Random pinning in a harmonic breathing pyrochlore lattice: the zero-point energy

Atoms of mass 1 on the infinite breathing pyrochlore lattice (up and down tetrahedra share corners) have one displacement x each. A site has 3 up bonds and 3 down bonds. A bond costs ½K(x_i − x_j)², with K = 4 (up) and 1 (down), and each site has a tether 2x². Independently, with probability 1/3, each tether is removed.
Bound the quantum ground-state energy per atom, e, with ħ = 1.

Bounds and ranges, including those in percent, are rounded outwards (lower ends down, upper ends up). Gaps and other percentages come from the printed bounds.

Let ξ = 1 or 0 be the factor on a tether's stiffness, so that ξ_k = ⟨ξᵏ⟩ = 2/3 for every k ≥ 1. With D the force-constant matrix in mass-weighted coordinates, e = ½ tr √D per atom. This is 2.125815 to 2.125816 if every ξ = 1, and 1.842666 to 1.842699 if every ξ = 0. It is jointly concave in the ξ's and, as a trace norm, jointly convex in their square roots. By Jensen's inequality, the uniform crystal with ξ = 2/3 gives e ≤ 2.0390, and that with ξ = 4/9 = ⟨√ξ⟩² gives e ≥ 1.9776. Raising one ξ lowers D^(−1/2), and with it the slope of e in any other, so e is also concave in the probability. Two pure domains thus give e ≥ 2/3 × 2.125815 + 1/3 × 1.842666 ≥ 2.0314.

At most μ₀ = 1 mode per atom can have ω > 0. The moments μ_k = tr Dᵏ per atom are sums over closed walks on the atoms. Staying has the weight (15 + 4ξ)/m, and stepping along a bond −K/m. Using one tether j times brings a factor ξ_j:
μ₁ = 15 + 4ξ₁ = 53/3
μ₂ = 276 + 120ξ₁ + 16ξ₂ = 1100/3
μ₃ = 5280 + 3312ξ₁ + 720ξ₂ + 64ξ₃ = 24032/3
μ₄ = 102048 + 84480ξ₁ + 24864ξ₂ + 1632ξ₁² + 3840ξ₃ + 256ξ₄ = 178400

Now 2e sums ω over the modes, and μ_k sums ω²ᵏ. By Hölder's inequality, e ≤ ½√(μ₀μ₁) ≤ 2.1016 and e ≥ ½√(μ₁³/μ₂) ≥ 1.9389. Polynomials that are nonnegative for ω ≥ 0 and have no odd power beyond ω, summed over the modes, do better:
(ω − 3)²(ω − 5)²(ω² + 16ω + 79) = ω⁶ − 83ω⁴ + 3811ω² − 15360ω + 17775 ≥ 0, so 30720e ≤ 17775μ₀ + 3811μ₁ − 83μ₂ + μ₃, or e ≤ 2.0404.
ω(ω − 3)²(ω − 5)²(79ω³ + 1264ω² + 7201ω + 15360) = 79ω⁸ − 5597ω⁶ + 145549ω⁴ − 2066175ω² + 3456000ω ≥ 0, so 6912000e ≥ 2066175μ₁ − 145549μ₂ + 5597μ₃ − 79μ₄, or e ≥ 2.0076.

Such polynomials with n double roots need the moments up to μ_2n, and the best roots are Gauss nodes. The moments are exact, from an expansion in the fluctuations of ξ with the listed number of terms.
n | μ_2n/μ_(2n−1) | terms | e ≥ | e ≤ | gap/upper bound | seconds from n − 1 to n
2 | 22.3 | 38 | 2.0168 | 2.0369 | 0.99% | 0.002
3 | 22.7 | 164 | 2.03192 | 2.03448 | 0.13% | 0.003
4 | 22.9 | 638 | 2.03333 | 2.03412 | 0.039% | 0.005
5 | 23.1 | 2468 | 2.033943 | 2.034070 | 0.0062% | 0.01
6 | 23.3 | 9433 | 2.034012 | 2.034060 | 0.0024% | 0.04
7 | 23.4 | 35626 | 2.034049 | 2.034058 | 0.00044% | 0.2
In all, 2.034049 ≤ e ≤ 2.034058.

The random mixture lies 0.128% to 0.130% above two pure domains. At other probabilities, with n = 9:
probability | μ₁ | μ₂ | e ≥ | e ≤ | excess over domains
0.1 | 18.6 | 398.4 | 2.098495 | 2.098496 | 0.047% to 0.048%
0.25 | 18 | 378 | 2.057188 | 2.057189 | 0.104% to 0.106%
0.5 | 17 | 344 | 1.987354 | 1.987358 | 0.156% to 0.158%
0.75 | 16 | 310 | 1.916016 | 1.916039 | 0.132% to 0.136%
0.9 | 15.4 | 289.6 | 1.872273 | 1.872345 | 0.067% to 0.073%